The best order of 4 unequal ions in a linear harmonic trap

4 classical particles move on the x axis: 2 of kind A (charge q = 1, trap energy 0.5x²), 1 of kind B (charge q = 2, trap energy 0.5x²) and 1 of kind C (charge q = 4, trap energy x²). A pair at distance r adds qq′/r. Find the order in the ground state, and enclose its energy E₀.

Bounds, including the cost of other orders, are rounded outwards (lower ones down, upper ones up), and the closest rival's energy down and its slack up. Percentages come from the printed bounds.

Clusters first. Write each trap energy as kx²/2. The k total 5, so Lagrange's identity bounds the trap energy below by Σ_pairs kk′r²/10, and each pair can be minimized alone.
pair | number | energy | best r | minimum
AA | 1 | (1/10)r² + 1/r | 1.71 | 0.8772
AB | 2 | (1/10)r² + 2/r | 2.154 | 1.3925
AC | 2 | (1/5)r² + 4/r | 2.154 | 2.7850
BC | 1 | (1/5)r² + 8/r | 2.714 | 4.4208
So E₀ ≥ 13.65. The sum of a triple's three such pair energies has the minimum (certified as below) AAB 3.970 (×1), AAC 6.956 (×1), BAC 9.030 (×2). Each pair lies in 2 triples, and dividing the total by 2 gives E₀ ≥ 14.49.

In a fixed order each pair energy is convex in x′ − x, so it lies above its tangent at trial positions, a constant force qq′/r². The particles then decouple. With G the net force on one from the others, minimizing kx²/2 − Gx gives E ≥ E_trial − Σ (kx − G)²/(2k) for that whole order. Take BAAC at −2.2, −0.9, 0, 1.5. For each later particle, a row gives the distance, the pair energy and the force on that particle.
B₁ | 1.3, 1.538, 1.183 | 2.2, 0.909, 0.413 | 3.7, 2.162, 0.584
A₂ | 0.9, 1.111, 1.235 | 2.4, 1.667, 0.694
A₃ | 1.5, 2.667, 1.778
particle | G | kx | slack
B₁ | −2.18 | −2.2 | 0.00020
A₂ | −0.746 | −0.9 | 0.012
A₃ | −0.13 | 0 | 0.0085
C₄ | 3.056 | 3 | 0.00078
The rows' pair energies sum to 4.609 + 2.778 + 2.667, and the trap adds 5.075. The minimum for BAAC is therefore in [15.107, 15.130].

trial for BAAC | lower | upper | gap/E₀
equal spacing 1.2 from −2.2, matched to the equilibrium | 12.6 | 15.5 | 19%
equilibrium rounded to 0.1 | 15.107 | 15.130 | 0.15%
equilibrium rounded to 0.01 | 15.1244 | 15.1261 | 0.011%
equilibrium rounded to 0.001 | 15.125886 | 15.125900 | 9.3×10⁻⁵%
Measured from the final upper bound, the cluster bounds leave 9.8% and 4.2%.

The closest rival, ACAB, taken at −2, −0.6, 0.9, 2.2, has the unbalanced forces −0.273, 0.443, −0.187, 0.117, so it can't go below its energy less its slack, 15.925 − 0.111 = 15.814. Certifying all 6 orders (up to reflection) at their equilibria, in interval arithmetic, took under 0.01 s.
rank | order | spacings | E, at least
1 | BAAC | 1.31, 0.87, 1.51 | 15.125898
2 | ACAB | 1.49, 1.45, 1.34 | 15.907
3 | AACB | 0.93, 1.41, 1.98 | 16.093
4 | ABAC | 1.09, 1.12, 1.52 | 16.17
5 | AABC | 0.90, 1.03, 1.78 | 16.61
6 | ABCA | 1.09, 1.75, 1.47 | 17.05
The first equilibrium's energy is at most 15.125899. So 15.125898 ≤ E₀ ≤ 15.125899, and the ground state is BAAC. Any inequivalent order costs at least 0.78 more, about 5.2% of E₀.